Quantum bond vibrations in a C₁₈H₁₄²⁺ skeleton with three six-membered rings

In a Su–Schrieffer–Heeger model without Coulomb terms, 16 π electrons in all, each of spin ½, move on 18 carbon atoms, bonded along 1–2–3–4–5–6–7–8–3, 5–13–14–15–16–17–18–13, 6–12–11–10–9–7. The one-electron matrix h has −t on each of the 20 bonds, and each t is the coordinate of its own untruncated oscillator, with the potential (t − 1)²/κ and the quantum ω. In units of an unstrained bond's hopping, κ = 1 and ω = 0.2. Enclose the ground energy E, counted from the free oscillators' zero-point energy.

Bounds are rounded outwards (lower ones down, upper ones up), and both terms of a bond's energy are rounded so as to lower it. The tables' gaps come from the printed numbers.

At t = 1, det(x + h) = (x − 1)²(x + 1)²(x¹⁴ − 18x¹² + 126x¹⁰ − 437x⁸ + 790x⁶ − 715x⁴ + 282x² − 36). The occupied Hückel levels are −2.441, −2.062, −1.818, −1.498, −1.203, −1.000, −1.000, −0.745, which before rounding give −23.533. A Lewis structure that doubles 1–2, 3–8, 4–5, 6–12, 7–9, 10–11, 13–18, 14–15, at t = 2, gives E ≤ −8·3 = −24.

At any geometry the electrons' energy is at least −tr|X| − 2μ, with X = h − μ, and tr|X| ≤ tr(A + XA⁻¹X)/2 for every matrix A > 0. That is quadratic in the t's, so H lies above a set of softened harmonic oscillators. For μ = 0 and a diagonal A, each atom adds −A/2. A bond gains −ct², with c the mean of 1/A on its two atoms, and its ground energy is −c/(1 − κc) + (ω/2)(√(1 − κc) − 1).
A = 2.5, as in McClelland's bound, gives E ≥ −18·1.25 − 20(0.6667 + 0.0226) = −36.286. Better, take A = 1.9 on the one atom with one bond, 2.4 on the twelve atoms with two bonds and 2.8 on the five atoms with three bonds:
one bond of type 1–2: c = 215/456, 1 − κc = 241/456, energy −0.8922 − 0.0274
seven bonds of type 2–2: c = 5/12, 1 − κc = 7/12, energy −0.7143 − 0.0237
nine bonds of type 2–3: c = 65/168, 1 − κc = 103/168, energy −0.6311 − 0.0217
three bonds of type 3–3: c = 5/14, 1 − κc = 9/14, energy −0.5556 − 0.0199
So E ≥ −(1·1.9 + 12·2.4 + 5·2.8)/2 − 1·0.9196 − 7·0.738 − 9·0.6528 − 3·0.5755 = −36.0373.

From above, relaxing the bonds to t = 1 + κp, with p the bond order, moves the levels to −3.76, −3.31, −2.90, −2.34, −1.97, −1.72, −1.61, −1.37, at an elastic cost of 7.235. From the unrounded levels, that determinant gives E ≤ −30.706, and mixing in states with one phonon and one electron–hole pair gives E ≤ −30.885 (40 ms). The unrounded levels' HOMO–LUMO gap goes from 0.256 to 0.682. The tables give upper minus lower bound relative to the upper bound's gain over Hückel, here 7.352. The choice A = |X|, with μ at the Fermi level, makes the inequality exact at one geometry. At the relaxed one its diagonal is 1.82, 2.26, 2.47, 2.09, 2.36, 2.46, 2.53, 1.97, 2.08, 2.24, 2.17, 2.13, 2.47, 2.14, 2.25, 2.15, 2.25, 2.14. The first two rows are worked above, and the last bound is a separate certificate with a full matrix A.
A | E ≥ | gap
a number | −36.286 | 73%
by number of bonds | −36.0373 | 70%
|X| with every t ≈ 1.59 | no bound: the oscillators are unstable | undefined
|X| at the relaxed geometry | no bound: the oscillators are unstable | undefined
optimized (30 ms) | −31.705 | 11%

The optimized A leaves frequencies of 0.38 to 0.76 times ω. Against the determinant it loses 0.999, 15% of that in the potential's minimum and 85% in zero-point energy, while the phonon admixture gains 0.179. Uncertified:
bonds | Hückel p | relaxed t | mean t in the lower bound
1–2 | 0.82 | 1.91 | 1.84
2–3 | 0.48 | 1.37 | 1.40
3–4 | 0.65 | 1.74 | 1.59
3–8 | 0.44 | 1.41 | 1.50
4–5 | 0.56 | 1.48 | 1.55
5–6 | 0.42 | 1.38 | 1.43
5–13 | 0.49 | 1.53 | 1.45
6–7 | 0.51 | 1.49 | 1.47
6–12 | 0.64 | 1.69 | 1.60
7–8 | 0.57 | 1.60 | 1.57
7–9 | 0.54 | 1.54 | 1.52
9–10 | 0.62 | 1.62 | 1.64
10–11 | 0.69 | 1.71 | 1.62
11–12 | 0.57 | 1.53 | 1.60
13–14, 13–18 | 0.55 | 1.52 | 1.54
14–15, 17–18 | 0.70 | 1.72 | 1.68
15–16, 16–17 | 0.63 | 1.62 | 1.61

one change | range of relaxed t | E ≥, relaxed A | E ≥, optimized A | E ≤ | gap
ω = 0.03 | as above | unstable | −30.903 | −30.737 | 2.3%
ω = 0.3 | as above | unstable | −32.112 | −30.959 | 16%
ω = 0.5 | as above | unstable | −32.850 | −31.087 | 23%
ω = 1 | as above | unstable | −34.461 | −31.336 | 40%
κ = 0.1 | 1.04 to 1.08 | −24.401 | −24.392 | −24.273 | 16%
κ = 0.2 | 1.08 to 1.17 | −25.259 | −25.231 | −25.010 | 15%
κ = 0.3 | 1.12 to 1.26 | −26.110 | −26.058 | −25.746 | 14%
κ = 1.2 | 1.42 to 2.11 | unstable | −33.301 | −32.355 | 11%
κ = 1.5 | 1.48 to 2.41 | unstable | −35.694 | −34.561 | 10%